Glauber dynamics of the Ising model with mixed couplings on the stack of honeycomb layers

Every site of the stack of honeycomb layers (each site has 3 in-plane bonds and 2 interlayer bonds) has a spin + or −. A configuration's weight has a factor 3/4 per in-plane bond with equal spins and 2 per interlayer bond with equal spins. At rate 1 each site is redrawn given the rest. Bound the generator's least nonzero decay rate Δ, for all large periodic systems whose sides are multiples of 6 cells.

All bounds and ranges are rounded outwards (lower limits down, upper ones up). The percentage width comes from the printed bounds.

Dobrushin's bound. A one-site difference between two coupled copies heals at rate 1. It spreads to a neighbour no faster than its influence, the total variation by which it changes that neighbour's law. So Δ ≥ 1 − Σ influence. Throughout, outside neighbours are treated as independent, even if shared or adjacent, which only adds cases. A site's law, as one neighbour (the partner) changes, with one row for each value of its odds:
other neighbours | odds +:− without the partner | P(+) if the partner is +, − | influence (decimals rounded up)
in-plane bond (largest only):
in-plane ++, interlayer ++ | 9:4 | 27/43, 3/4 | 21/172
in-plane ++, interlayer +− | 9:16 | 27/91, 3/7 | 12/91
in-plane ++, interlayer −− | 9:64 | 27/283, 3/19 | 336/5377
in-plane +−, interlayer ++ | 4:1 | 3/4, 16/19 | 7/76
in-plane +−, interlayer +− | 1:1 | 3/7, 4/7 | 1/7
in-plane +−, interlayer −− | 1:4 | 3/19, 1/4 | 7/76
in-plane −−, interlayer +− | 16:9 | 4/7, 64/91 | 12/91
in-plane −−, interlayer −− | 4:9 | 1/4, 16/43 | 21/172
interlayer bond:
in-plane +++, interlayer + | 27:32 | 27/43, 27/91 | 1296/3913
in-plane +++, interlayer − | 27:128 | 27/91, 27/283 | 0.2013
in-plane ++−, interlayer + | 3:2 | 3/4, 3/7 | 9/28
in-plane ++−, interlayer − | 3:8 | 3/7, 3/19 | 36/133
in-plane +−−, interlayer + | 8:3 | 16/19, 4/7 | 36/133
in-plane +−−, interlayer − | 2:3 | 4/7, 1/4 | 9/28
in-plane −−−, interlayer + | 128:27 | 256/283, 64/91 | 0.2013
in-plane −−−, interlayer − | 32:27 | 64/91, 16/43 | 1296/3913
With the largest influences rounded up, 1 − (3·1/7 + 2·0.3313) is about −0.091, so it fails.

Pairs. Minus the generator is a sum H of projectors hₓ = 1 − (conditional average over site x), which commute unless adjacent, so H² ≥ H + Σ{h,h′} over bonds. Also {h,h′} ≥ −c(h + h′), with c the two sites' maximal correlation given the rest. The largest distinct values:
bond | their odds without each other | joint weights | c²
in-plane | 1:1, 1:1 | [[3,4], [4,3]] | 7²/(7·7·7·7) = 1/49
interlayer | 27:32, 27:32 | [[729,432], [432,1024]] | 559872²/(1161·1456·1161·1456) = 0.1097
So the largest c on each bond equals the largest influence, and this gains nothing on Dobrushin.

The coefficient of h may depend on the other sites, which h leaves alone. An exact check shows {h,h′} + ah + a′h′ ≥ 0 with these a, listed by the site's odds without its partner, for partner +, −:
interlayer bond: 27:32 → 0.302, 0.376; 27:128 → 0.177, 0.384; 128:27 → 0.384, 0.177; 32:27 → 0.376, 0.302; 3:2 → 0.336, 0.314; 3:8 → 0.248, 0.356; 8:3 → 0.356, 0.248; 2:3 → 0.314, 0.336
in-plane bond: 9:4 → 0.124, 0.122; 9:16 → 0.141, 0.128; 9:64 → 0.069, 0.062; 64:9 → 0.062, 0.069; 16:9 → 0.128, 0.141; 4:1 → 0.091, 0.101; 4:9 → 0.122, 0.124; 1:1 → 0.143, 0.143; 1:4 → 0.101, 0.091
Over its bonds, a site's a add up, for example, to 0.376 + 0.177 + 3·0.141 = 0.976 amid in-plane +++, interlayer +−; 2·0.336 + 0.122 + 2·0.091 = 0.976 amid in-plane ++−, interlayer ++; 0.314 + 0.248 + 0.128 + 2·0.143 = 0.976 amid in-plane ++−, interlayer +−; 2·0.356 + 0.062 + 2·0.101 = 0.976 amid in-plane ++−, interlayer −−; 2·0.356 + 0.062 + 2·0.101 = 0.976 amid in-plane +−−, interlayer ++; 0.248 + 0.314 + 0.128 + 2·0.143 = 0.976 amid in-plane +−−, interlayer +−; 2·0.336 + 0.122 + 2·0.091 = 0.976 amid in-plane +−−, interlayer −−. The largest possible sum is 0.976, so Δ ≥ 0.024.

Clusters. A semidefinite program shares the products in H² among the bonds and the connected sets of k sites, so that each set's Σb{h,h′} + Σah is ≥ 0 for every boundary. Then Δ ≥ 1 − Σa, summed over the sets that contain a site.
k | shapes | boundary cases | Δ ≥ (each a constant) | Δ ≥ (each a depends on the neighbours) | unknowns in the latter | seconds
2 | 2 | 81 | fails (≈ −0.091) | 0.0265 | 34 | 0.06
3 | 3 | 927 | fails (≈ −0.034) | 0.0495 | 163 | 2
Without the positive products of non-neighbours, k = 3 gives 0.0423.

Upper bound. Δ ≤ ⟨H²⟩/⟨H⟩ for any test function. Take Σεₓuₓ, with u = 1, −1 on +, − and ε changing sign across in-plane bonds only. With dₓ = hₓuₓ, the ratio is 1 + 2Σ_bonds Re(ε*ε′)⟨dd′⟩/Σ_sites |ε|²⟨d²⟩. Each average lies between its extremes over all boundary conditions of a surrounding patch:
patch | ⟨d²⟩ | ⟨dd′⟩ in-plane | ⟨dd′⟩ interlayer | Δ ≤
10 sites (0.03 s) | 0.557 to 0.818 | 0.047 to 0.103 | −0.245 to −0.137 | 0.493
14 sites (0.05 s) | 0.58 to 0.796 | 0.0507 to 0.0975 | −0.23 to −0.149 | 0.435
20 sites (0.6 s) | 0.615 to 0.778 | 0.0548 to 0.0924 | −0.222 to −0.157 | 0.386
Per cell, the last is 1 + (−6·0.0548 − 4·0.157)/(2·0.778). So 0.0495 ≤ Δ ≤ 0.386, a width of 87% of the upper bound.